The 3dσ level of MgH¹²⁺ at R = 1.2 bohr

An electron in ℝ³ has H = −½Δ − 12/r_A − 1/r_B in atomic units, with A and B fixed 1.2 apart. In ξ = (r_A+r_B)/1.2 and η = (r_B−r_A)/1.2, 3dσ has axial angular momentum m = 0, no node in ξ and 2 nodes in η. We enclose the 3dσ eigenvalue E.

Bounds are rounded outwards (lower ones down, upper ones up). Gaps and percentages come from the printed numbers, unless stated otherwise.

At R = 0 the level is the 3d state of charge 13, at −169/18. 1sσ, 2pσ and 3dσ never cross, so at large R they end at −72 (n = 1 on A), −18 (n = 2 on A) and −8 (n = 3 on A), 3dσ with parabolic numbers n₁ = 0, n₂ = 2.

With E = −(25/18)p², 2r_Ar_B(H−E) splits into
X = −∂(ξ²−1)∂ + p²(ξ²−1) − 15.6ξ on ξ > 1 and Y = −∂(1−η²)∂ + p²(1−η²) − 13.2η on |η| < 1.
Let α be X's lowest eigenvalue, and β Y's third. Both grow with p, and they cancel at the p of 3dσ. So any p and λ with α ≥ λ ≥ −β prove E ≥ −(25/18)p², and the reverse inequalities prove the reverse.

For a lower bound take p = 2.65 and λ = −12.72, and put ν = 15.6/2p = 156/53 and x = 5.3(ξ−1). Expand in Laguerre functions, f = e^(−x/2) Σ cₖLₖ(x). X is the diagonal 10.6(k+1/2) − ν(ν−1) − 15.6, plus D†D with D = x d/dx + x/2 − 103/53. D†D is a sum of squares that link neighbouring k. Dropping the squares that reach k ≥ 2 can only lower X + 12.72. It leaves a diagonal tail ≥ 17.8 and this form, exact in the proof and rounded here:
−3.300c₀² + 7.300c₁² + (1.943c₀ + c₁)².
Gaussian elimination, here and below on the exact form, gives the pivots 0.477 (c₀), 0.375 (c₁). Each negative one counts an eigenvalue under λ, and with no negative pivot, α ≥ −12.72.

On series Σ (2l+1)uₗPₗ(η) of Legendre polynomials, Y − 12.72 has the form Σ [(2l+1)(l²+l−25.92)uₗ² + 13.2(l+1)(uₗ−uₗ₊₁)² + 7.0225(l+1)(l+2)(uₗ−uₗ₊₂)²/(2l+3)]. Dropping the squares that reach l ≥ 8 leaves a tail ≥ 46.08 and this symmetric 8×8 band matrix:
l | diagonal | to l+1 | to l+2 | pivot
0 | −8.038 | −13.2 | −4.682 | −8.04
1 | −23.73 | −26.4 | −8.427 | −2.06
2 | −16.88 | −39.6 | −12.04 | 156
3 | 18.99 | −52.8 | −15.61 | 44.7
4 | 96.71 | −66 | −19.15 | 40.0
5 | 228.4 | −79.2 | −22.69 | 48.9
6 | 399.8 | −92.4 | – | 101
7 | 566.3 | – | – | 339
With 2 negative pivots, β ≥ 12.72 and E ≥ −(25/18)(2.65)² ≥ −9.76.

For an upper bound keep every square, but set the coefficients with k ≥ 2 or l ≥ 8 to zero, which can only raise α and β. At p = 2.63, λ = −12.7 and ν = 780/263, X + 12.7 gives
−3.470c₀² + 7.050c₁² + (1.966c₀ + c₁)² + (0.9658c₁)²,
which is about −0.42 at (c₀, c₁) = (4, −1), so α < −12.7. Y − 12.7 gives Σ [(2l+1)(l²+l−25.9)uₗ² + 13.2(l+1)(uₗ−uₗ₊₁)² + 6.9169(l+1)(l+2)(uₗ−uₗ₊₂)²/(2l+3)]:
l | diagonal | to l+1 | to l+2 | pivot
0 | −8.089 | −13.2 | −4.611 | −8.09
1 | −23.80 | −26.4 | −8.300 | −2.26
2 | −17.03 | −39.6 | −11.86 | 143
3 | 18.77 | −52.8 | −15.37 | 43.1
4 | 96.42 | −66 | −18.86 | 36.6
5 | 228.0 | −79.2 | −22.35 | 30.2
6 | 425.6 | −92.4 | – | −80.9
7 | 701.1 | – | – | 1099
With 3 negative pivots, β < 12.7 and E < −9.60.

Keeping N Laguerre and L Legendre terms, and tuning p, gives these bounds on E. The spreads are the distances between the two bounds on α, and on β, at the true p.
N | L | α spread | β spread | lower | upper | gap/(−E) | time
0 | 0 | – | – | −178 | none | – | 9 ms
2 | 4 | 0.04 | 7 | −23.8 | −8.3 | 160% | 10 ms
2 | 6 | 0.04 | 0.6 | −10.28 | −9.58 | 7.2% | 10 ms
2 | 8 | 0.04 | 0.008 | −9.715 | −9.661 | 0.56% | 7 ms
3 | 10 | 7×10⁻⁷ | 2×10⁻⁵ | −9.670339 | −9.670317 | 0.00023% | 9 ms
3 | 12 | 7×10⁻⁷ | 2×10⁻⁸ | −9.67031857 | −9.67031784 | 7.5×10⁻⁶% | 7 ms
The first row, with no squares, solves 2p + 7.8/p − 60.84/p² = 22.8. With long cuts but one whole group of squares omitted, the bound is −30.0 without 13.2(1−η) (210% too low), −24.0 without p²(1−η²) (148% too low) and −12.4 without D†D (28% too low).

Uncertified, the eigenfunctions of X and Y for 3dσ have ⟨ξ⟩ = 1.290, ⟨ξ²⟩ = 1.739, ⟨η⟩ = −0.218 and ⟨η²⟩ = 0.374. So ⟨1/r_A⟩ = (5/3)(1.290 − 0.218)/(1.739 − 0.374) = 1.31, ⟨1/r_B⟩ = (5/3)(1.290 + 0.218)/(1.739 − 0.374) = 1.84. Their unrounded values give ⟨−½Δ⟩ = 7.89 and, by the virial theorem, dE/dR = 1.5.

Going through the components of 3d, cuts that reach a gap of 0.01% before rounding give:
level | ξ, η nodes | p | N | L | E
3dσ | 0, 2 | 2.6 | 3 | 9 | [−9.6708, −9.6702]
3dπ | 0, 1 | 2.5 | 3 | 8 | [−8.9494, −8.9491]
3dδ | 0, 0 | 2.5 | 2 | 7 | [−8.7185, −8.7181]
This proves 3dσ < 3dπ < 3dδ.